The best shape of cluster for the t–J model on the face-centred cubic lattice at n = 2/3

Spin-½ electrons move on an infinite three-dimensional lattice, and the operators c are projected so that no site is doubly occupied. The bond vectors, in the lattice basis, are (1,0,0), (0,1,0), (0,0,1), (1,0,−1), (1,−1,0), (0,1,−1). Each site has twelve bonds.

  H = Σ_bonds [−t T_ij + J(S_i·S_j − (1/4) n_i n_j)],

with T_ij = Σ_σ (c†_iσ c_jσ + h.c.), n_i = n_i↑ + n_i↓ and S_i the spin at i. Here t = −1 and J = 1. There are n = 2/3 electrons per site, and e is the ground-state energy per site.

Which of these clusters of six sites gives the highest lower bound on e? Sites are named by position, so 100 is the site at (1,0,0).
  (a) 011 012 020 101 112 201
  (b) 021 022 101 111 112 210
  (c) 001 002 010 012 101 110
  (d) 011 012 020 021 101 121
  (e) 011 012 111 120 121 201
  (f) 001 002 010 020 101 110
  (g) 001 002 010 011 100 101
  (h) 011 012 021 101 110 111
  (i) 001 010 011 100 101 110

Bounds are rounded outwards (lower ones down, upper ones up), and a tiny safety margin can shift even round values. Gaps come from the printed numbers.

Averaging a ground state over the lattice's symmetries keeps its energy and gives equivalent terms equal means. So if a cluster operator h has the same total coefficient, for each type of term, as one cell of H − μ Σ n_i, then e − (2/3)μ = ⟨h⟩, which is at least the lowest level λ of h over all sectors of particle number and Sᶻ. Each bound has its own best μ, and a cluster's means refer to a mixture of the lowest states of h with the right density. A cell has six bonds, so with the sites numbered as listed, equal weights are:
cluster | bonds | shape | weight of a bond | of a site
(a) | 12 13 14 25 46 | tree | 6/5 | 1/6
(b) | 12 14 25 34 45 46 | 4-ring, two dangling sites | 1 | 1/6
(c) | 12 13 15 24 25 36 56 | triangle, 4-ring, one dangling site | 6/7 | 1/6
(d) | 12 13 14 15 24 34 46 | two triangles, two dangling sites | 6/7 | 1/6
(e) | 12 13 23 34 35 36 45 | two triangles, one dangling site | 6/7 | 1/6
(f) | 12 13 15 25 34 36 46 56 | two triangles, 4-ring | 3/4 | 1/6
(g) | 12 13 14 15 16 24 26 34 35 46 56 | seven triangles | 6/11 | 1/6
(h) | 12 13 14 15 16 23 26 36 45 46 56 | eight triangles | 6/11 | 1/6
(i) | 12 13 14 15 23 24 26 35 36 45 46 56 | eight triangles | 1/2 | 1/6

Upper bounds come from trial states. Uncorrelated sites, filled at random, have energy −2/3. A Fermi sea with one fixed spin direction on each site (hardly any net spin) gives e ≤ −1.6763. Separate rods holding 13/24 of the bonds, in matrix-product states of bond dimension 120, give e ≤ −1.7020. A gap is the distance from a lower bound to −1.7020, relative to the energy −2/3 + 1.7020 ≈ 1.0353 gained over the uncorrelated sites.

Each bound is at its best μ. N lists the particle numbers in one optimal mixture, with uncertified probabilities.
cluster | equal weights | optimized weights | gap | N | seconds
(a) | −4.9697 | −4.7804 | 297% | 4 | 0.2
(b) | −4.6450 | −4.3688 | 258% | 4 | 0.1
(c) | −4.5151 | −3.7249 | 195% | 3 (0.032), 4 (0.935), 5 (0.033) | 0.3
(d) | −4.1311 | −3.5322 | 177% | 3 (0.19), 4 (0.62), 5 (0.19) | 0.2
(e) | −3.9570 | −3.5429 | 178% | 2 (0.03), 3 (0.22), 4 (0.48), 5 (0.27) | 0.2
(f) | −4.0779 | −3.7268 | 196% | 4 (0.995), others (0.005) | 0.2
(g) | −3.4596 | −3.1038 | 135% | 3 (0.14), 4 (0.72), 5 (0.14) | 0.3
(h) | −3.2400 | −3.0581 | 131% | 2 (0.06), 4 (0.81), 5 (0.13) | 0.1
(i) | −3.3861 | −3.3861 | 163% | 4 | <0.1

Cluster (h) is best either way. More bonds do not settle it: (i) has 12, against 11 in (h). Reweighting helps (c) most, by 0.7902.

The weights of (a), at μ = −0.13, round to
  h = 3.49(T_12 + T_14)/2 + 1.31 T_13 + 1.2(T_25 + T_46)/2 + 3.52(S_1·S_2 + S_1·S_4)/2 + 1.06 S_1·S_3 + 1.42(S_2·S_5 + S_4·S_6)/2 − 0.46(n_1 n_2 + n_1 n_4)/2 − 0.25 n_1 n_3 − 0.79(n_2 n_5 + n_4 n_6)/2 − 0.46 n_1 + 0.17(n_2 + n_4)/2 − 0.25 n_3 + 0.67(n_5 + n_6)/2.
With 0, 1, 2, … electrons the lowest levels are about 0.00, −3.07, −4.47, −4.644, −4.694, −4.667, −4.01. The proved minimum gives e ≥ −4.6943 − 0.13 × 2/3 ≥ −4.7810. A separate certificate, not shown, has less rounded coefficients, and its own minimum over all particle numbers gives −4.7804.

The weights of (g), at μ = −1.74, round to
  h = 0.63 T_12 + 1.27(T_13 + T_15)/2 + 1.8(T_14 + T_16)/2 + 0.75(T_24 + T_26)/2 + 0.74(T_34 + T_56)/2 + 0.3 T_35 + 0.51 T_46 + 0.56 S_1·S_2 + 1.65(S_1·S_3 + S_1·S_5)/2 + 2.14(S_1·S_4 + S_1·S_6)/2 + 0.55(S_2·S_4 + S_2·S_6)/2 + 0.45(S_3·S_4 + S_5·S_6)/2 + 0.25 S_3·S_5 + 0.4 S_4·S_6 + 0.32 n_1 n_2 − 0.1(n_1 n_3 + n_1 n_5)/2 − 0.4(n_1 n_4 + n_1 n_6)/2 − 0.31(n_2 n_4 + n_2 n_6)/2 − 0.83(n_3 n_4 + n_5 n_6)/2 − 0.27 n_3 n_5 + 0.09 n_4 n_6 + 0.03 n_1 + 0.04 n_2 + 0.79(n_3 + n_5)/2 + 0.88(n_4 + n_6)/2.
The levels are about 0.00, −1.12, −1.88, −1.941, −1.946, −1.948, −1.08. The proved minimum gives e ≥ −1.9485 − 1.74 × 2/3 = −3.1085. A separate certificate with less rounded coefficients gives −3.1038.

For (h), at μ = −1.59, h is the sum over rows of the coefficient times the average of the operators.
operators | equal share | mean at equal shares (uncertified) | optimized coefficient, rounded
T_ij, total 6:
  T_12, T_13, T_14, T_15, T_26, T_36, T_46, T_56 | 8/11 | −0.39 | 4.3
  T_16 | 1/11 | 0.35 | 0.94
  T_23, T_45 | 2/11 | −0.74 | 0.76
S_i·S_j, total 6:
  S_1·S_2, S_1·S_3, S_1·S_4, S_1·S_5, S_2·S_6, S_3·S_6, S_4·S_6, S_5·S_6 | 8/11 | −0.03 | 4.21
  S_1·S_6 | 1/11 | −0.42 | 1.04
  S_2·S_3, S_4·S_5 | 2/11 | 0.06 | 0.75
n_i n_j, total −1.5:
  n_1 n_2, n_1 n_3, n_1 n_4, n_1 n_5, n_2 n_6, n_3 n_6, n_4 n_6, n_5 n_6 | 8/11 | 0.42 | 0.35
  n_1 n_6 | 1/11 | 0.57 | −0.75
  n_2 n_3, n_4 n_5 | 2/11 | 0.26 | −1.1
n_i, total 1.59:
  n_1, n_6 | 1/3 | 0.74 | 0.62
  n_2, n_3, n_4, n_5 | 2/3 | 0.63 | 0.97
The levels are about 0.00, −0.63, −2.003, −1.987, −1.999, −1.994, −1.25. The proved minimum gives e ≥ −2.0028 − 1.59 × 2/3 = −3.0628. A separate certificate with less rounded coefficients gives −3.0581. Equal weights let ⟨T_16⟩ exceed ⟨T_23⟩ by 1.09, and the optimum brings both to about −0.31.

The gap 1.3561 of (h) splits among the terms of H by the difference of their uncertified means:
term | coefficient per site | mean in the bound | in the best trial state | part of the gap
T_ij | 6 | −0.3080 | −0.1401 | 1.007
S_i·S_j | 6 | −0.1019 | −0.0362 | 0.394
n_i n_j | −1.5 | 0.3992 | 0.4294 | −0.045

Two shapes can share H, each adding its own λ. Pairing (h) with (a), (b), (c), (d), (e), (f), (g) or (i) gains nothing at this precision.

Result: −3.0581 ≤ e ≤ −1.7020, a gap of 131%. The lower bound comes from the separate certificate for cluster (h). The best mean-field energy found, −1.6763, is too high by 0.0257 to 1.3818.

With J tripled, the optimized bounds become (a) −8.3123, (b) −7.8310, (c) −6.9463, (d) −6.4624, (e) −6.4491, (f) −6.9093, (g) −5.6762, (h) −5.5734 and (i) −6.0001, so the lead is unchanged.